Effective mass along ∇x from the ground state's density, in a hexagonal lattice with plane group p6

In the infinite continuum, H = −∇² + (∇²√ρ)/√ρ has ground state √ρ, where

ρ = 1 − 0.15 C₁ + 0.15 C₂
C₁ = cos(2x − y) + cos(x − 2y) + cos(x + y)
C₂ = cos(3x − 2y) + cos(2x + y) + cos(x − 3y)

The coordinates are the phases of the reciprocal basis vectors, in which ∇² = ∂x² + ∂x∂y + ∂y². For small k along ∇x the lowest band is φ|k|². Bound φ = m/m*, which is also a mean-field condensate's superfluid fraction at this density.

Bounds are rounded outwards (lower ones down, upper ones up). Percentages come from the printed numbers.

For periodic u, the state √ρ exp(iκ(x + u)) has energy κ²J, where J = ⟨ρ|∇(x + u)|²⟩ is a mean over the cell. The best u is exact to order κ², so φ = min J. Subdividing the cell proves 0.32 ≤ ρ ≤ 1.56, so φ ≥ 0.32. By Cauchy–Schwarz, any conserved current also gives a lower bound. A uniform one gives φ ≥ 1/⟨1/ρ⟩ ≥ 0.92. At fixed x, ρ averages to 1, so no u(x) improves on φ ≤ 1.

Any u has a residual r = ∇·ρ∇(x + u), and correcting it would lower J by exactly ⟨r (−∇·ρ∇)⁻¹ r⟩. Replacing ρ there by its extremes puts the minimum between J − R/0.32 and J − R/1.56, where R = ⟨r (−∇²)⁻¹ r⟩. These 31 waves are needed, with −∇²f = tf:

wave | t | mean square
f₁ = sin(2x − y) | 3 | 1/2
f₂ = sin(x + y) | 3 | 1/2
f₃ = sin(3x − 2y) | 7 | 1/2
f₄ = sin(2x + y) | 7 | 1/2
f₅ = sin(x − 3y) | 7 | 1/2
f₆ = sin x | 1 | 1/2
f₇ = sin(x − y) | 1 | 1/2
f₈ = sin(x − 2y) | 3 | 1/2
f₉ = sin 2x | 4 | 1/2
f₁₀ = sin 2y | 4 | 1/2
f₁₁ = sin(3x − y) | 7 | 1/2
f₁₂ = sin(2x − 3y) | 7 | 1/2
f₁₃ = sin(x + 2y) | 7 | 1/2
f₁₄ = sin 3x | 9 | 1/2
f₁₅ = sin(3x − 3y) | 9 | 1/2
f₁₆ = sin 3y | 9 | 1/2
f₁₇ = sin(4x − 2y) | 12 | 1/2
f₁₈ = sin(2x + 2y) | 12 | 1/2
f₁₉ = sin(4x − y) | 13 | 1/2
f₂₀ = sin(3x − 4y) | 13 | 1/2
f₂₁ = sin(x + 3y) | 13 | 1/2
f₂₂ = sin 4x | 16 | 1/2
f₂₃ = sin(4x − 4y) | 16 | 1/2
f₂₄ = sin 4y | 16 | 1/2
f₂₅ = sin(5x − 3y) | 19 | 1/2
f₂₆ = sin(3x + 2y) | 19 | 1/2
f₂₇ = sin(5x − y) | 21 | 1/2
f₂₈ = sin(4x − 5y) | 21 | 1/2
f₂₉ = sin(x + 4y) | 21 | 1/2
f₃₀ = sin(6x − 4y) | 28 | 1/2
f₃₁ = sin(4x + 2y) | 28 | 1/2

∇x·∇C₁ = −1.5 f₁ − 1.5 f₂ and ∇x·∇C₂ = −2 f₃ − 2.5 f₄ + 0.5 f₅. So u = 0 has r = 0.225 f₁ + 0.225 f₂ − 0.3 f₃ − 0.375 f₄ + 0.075 f₅ and R = 0.225²×(1/2)/3 + 0.225²×(1/2)/3 + 0.3²×(1/2)/7 + 0.375²×(1/2)/7 + 0.075²×(1/2)/7 ≈ 0.03375, giving 0.894 ≤ φ ≤ 0.979, which gains nothing from below. Next vary u in f₁, f₂, f₃ and f₄.

−∇·(C₁∇f₁) = (3/4) f₂ + (3/4) f₈ + (9/4) f₁₄ + (9/4) f₁₅ + 3 f₁₇
−∇·(C₂∇f₁) = (3/4) f₇ + (3/4) f₁₃ + (9/4) f₂₀ + 3 f₂₂ + (15/4) f₂₅
−∇·(C₁∇f₂) = (3/4) f₁ − (3/4) f₈ + (9/4) f₁₄ + (9/4) f₁₆ + 3 f₁₈
−∇·(C₂∇f₂) = (3/4) f₆ − (3/4) f₁₂ + (9/4) f₁₉ + 3 f₂₄ + (15/4) f₂₆
−∇·(C₁∇f₃) = (5/4) f₇ + 2 f₉ + (11/4) f₁₂ + (17/4) f₁₉ + 5 f₂₃ + (23/4) f₂₅
−∇·(C₂∇f₃) = (7/4) f₄ + (7/4) f₅ + (21/4) f₂₇ + (21/4) f₂₈ + 7 f₃₀
−∇·(C₁∇f₄) = (5/4) f₆ + 2 f₁₀ + (11/4) f₁₁ + (17/4) f₂₁ + 5 f₂₂ + (23/4) f₂₆
−∇·(C₂∇f₄) = (7/4) f₃ − (7/4) f₅ + (21/4) f₂₇ + (21/4) f₂₉ + 7 f₃₁

With coefficients c₁, c₂, c₃ and c₄, J = 1 − 0.225 c₁ − 0.225 c₂ + 0.3 c₃ + 0.375 c₄ + 1.5 c₁² − 0.1125 c₁c₂ + 1.5 c₂² + 3.5 c₃² + 0.2625 c₃c₄ + 3.5 c₄². Near its minimum, u = 0.078 f₁ + 0.078 f₂ − 0.041 f₃ − 0.052 f₄ has J ≈ 0.96657 and
r = −0.000225 f₁ − 0.000225 f₂ + 0.00065 f₃ − 0.0002375 f₄ + 0.0721125 f₅ − 0.018525 f₆ − 0.0164625 f₇ − 0.0123 f₉ − 0.0156 f₁₀ − 0.02145 f₁₁ − 0.0081375 f₁₂ − 0.008775 f₁₃ + 0.05265 f₁₄ + 0.026325 f₁₅ + 0.026325 f₁₆ + 0.0351 f₁₇ + 0.0351 f₁₈ − 0.0524625 f₁₉ − 0.026325 f₂₀ − 0.03315 f₂₁ − 0.0741 f₂₂ − 0.03075 f₂₃ − 0.0351 f₂₄ − 0.0792375 f₂₅ − 0.088725 f₂₆ + 0.0732375 f₂₇ + 0.0322875 f₂₈ + 0.04095 f₂₉ + 0.04305 f₃₀ + 0.0546 f₃₁.
Then R ≈ 0.00217 (its largest parts being 17% from f₅, 9.5% from f₂₆ and 7.9% from f₂₂), so 0.9597 ≤ φ ≤ 0.9652. The best u has the symmetry of ∇x·∇ρ, and all such waves up to a cutoff give:

symmetrized waves in u | J ≤ | φ ≥ | φ ≤ | width/(1 − φ) | time
15 with t ≤ 7 | 0.9658 | 0.9609 | 0.9648 | 11% | 1 ms
36 with t ≤ 19 | 0.9644 | 0.9629 | 0.9641 | 3.3% | 1 ms
81 with t ≤ 43 | 0.963888 | 0.963816 | 0.963874 | 0.16% | 6 ms
180 with t ≤ 97 | 0.96385998 | 0.96385890 | 0.96385976 | 0.0024% | 7 ms

So 1.03749533 ≤ m*/m ≤ 1.03749626. Second order in ρ − 1 gives 1 − 0.03375, which is provably too high, by about 6.6% of 1 − φ.

Changing the modulation gives:

ρ | second order | certified φ
1 − 0.075 C₁ + 0.075 C₂ | 0.9916 | [0.9914, 0.9915]
1 + 0.15 C₂ | 0.9831 | [0.9834, 0.9835]
1 − 0.15 C₁ | 0.9831 | [0.9820, 0.9821]